Lower bounds from spin-reflection positivity for a C₁₂H₁₀ hydrocarbon with two squares in the Hubbard model

The molecule is C₁₂H₁₀, with the SMILES C=CC=CC1=CC2=CC(C=C)=C21. Its 12 carbons, numbered in that order, have one π orbital each, and the 13 bonds are 1–2–…–11, 5–12, 7–12 and 9–12. The Hamiltonian is H = −t Σ hᵢⱼ + U Σ nᵢ↑nᵢ↓, where hᵢⱼ = Σσ (c†ᵢσ cⱼσ + h.c.) hops along a bond. Here t = 1 and U = 6, so energies are in units of t.

E(M) is the lowest energy of this finite lattice model with 12 π electrons and Sᶻ = M, that is, with total spin at least M. We certify these energies and the spin gap.

Bounds are rounded outwards (lower ones down, upper ones up), unless marked ≈. Differences and percentages come from the printed numbers, and errors marked < are rounded up.

Atoms 1, 3, 5, 7, 9 and 11 form one sublattice, against six in the other, and we start from half the difference, M = 0. Exchange particles and holes for the down spins, with a sign on one sublattice. A state becomes a 924×924 matrix W, indexed by the occupations a of six up electrons and b of six down holes. H acts as L(W) = TW + WT + D∘W, where T is the spinless hopping, ∘ multiplies entries, and D(a, b) = 36 − 6a·b. The cross term is minus a Gram matrix.

Replacing a Hermitian W by |W| can't raise that term and changes no other, so some lowest state has W₀ ⪰ 0 (Lieb). If W ≻ 0 and L(W) ⪰ eW, then E(0) tr(W₀W) = tr(W₀L(W)) ≥ e tr(W₀W). This matrix form of Barta's bound needs only 924×924 factorizations for 853,776 amplitudes. The Hückel levels are ±2.549, ±1.754, ±1.436, ±1, ±0.527 and ±0.296. W = 1 has L(W) = 2T, so the lowest six give e ≈ 2×(−7.562) = −15.124. The best determinant found gives −4.10976 and a converged Lanczos vector −5.22661. Errors below are measured from the latter, as shares of the correlation energy between the two, 1.11685.

The matrix exp(−βT) is a projected spin-density-wave state, and multiplying its entries by exp(−gD), a Gutzwiller factor, keeps it positive. With tr W² = 1 and δ = 10⁻⁷ added to the diagonal, the largest e and the Rayleigh quotient bracket E(0) (a dash is below −100):

β | g = 0 | g = 0.05 | g = 0.1 | g = 0.2 | g = 0.3
0.15 | [−9.7, −3.1] | [−10.9, −2.5] | [−11.8, −2.0] | [−13.2, −1.1] | [−14.1, −0.6]
0.3 | [−7.9, −4.35] | [−7.8, −4.0] | [−9.2, −3.4] | [−11.5, −2.1] | [−13.0, −1.2]
0.4 | [−22, −4.31] | [−6.6, −4.44] | [−7.9, −4.0] | [−10.6, −2.7] | [−12.4, −1.6]
0.7 | [–, −2.7] | [−23, −4.32] | [−6.9, −4.77] | [−8.5, −3.8] | [−11.0, −2.5]
1.5 | [–, 0.7] | [−56, −2.3] | [−20, −4.1] | [−9.0, −4.69] | [−9.9, −3.4]
3 | [–, 2.4] | [−76, −0.9] | [−33, −3.1] | [−16, −4.49] | [−12.6, −3.5]

The best lower bound here, at β = 0.4 and g = 0.05, errs by 123%, and the best upper bound, at β = 0.7 and g = 0.1, by 41%. Lanczos vectors grown from W = 1 needn't be positive, so δ is tuned for their lower bounds.

steps | least eigenvalue of W | δ | E(0) ≥ | error | E(0) ≤ | error
4 | −0.01 | 0.03 | −7.66 | 218% | −4.420 | 72%
8 | −0.008 | 0.03 | −8.12 | 259% | −4.976 | 22%
12 | −0.01 | 0.1 | −10.47 | 469% | −5.157 | 6.2%
16 | −0.004 | 0.03 | −10.77 | 496% | −5.213 | 1.2%
24 | −4×10⁻⁴ | 0.003 | −8.55 | 298% | −5.22631 | 0.027%
32 | −8×10⁻⁶ | 10⁻⁴ | −6.69 | 131% | −5.22661 | <0.0009%

After 121 Lanczos steps, W's eigenvalues begin 0.441, 0.372, 0.245, 0.214 and 0.210. With δ = 10⁻¹⁰ it proves −5.22664 ≤ E(0) ≤ −5.22661, in 14 s. Other sectors go the same way.

M | size of W | free electrons | E(M) ≥ | E(M) ≤ | E(M) − E(M − 1)
0 | 924 | −15.124 | −5.2267 | −5.2266 | –
1 | 792 | −14.532 | −4.9999 | −4.9998 | [0.2267, 0.2269]
2 | 495 | −13.478 | −4.6099 | −4.6098 | [0.3899, 0.3901]
3 | 220 | −11.478 | −3.8734 | −3.8733 | [0.7364, 0.7366]
4 | 66 | −8.606 | −2.8802 | −2.8801 | [0.9931, 0.9933]
5 | 12 | −5.098 | −1.7318 | −1.7317 | [1.1483, 1.1485]
6 | 1 | 0.000 | 0.0000 | 0.0000 | [1.7317, 1.7318]

So the ground state is a singlet, and the lowest state of higher spin is 0.2267 to 0.2269 above it, against 0.592 for free electrons.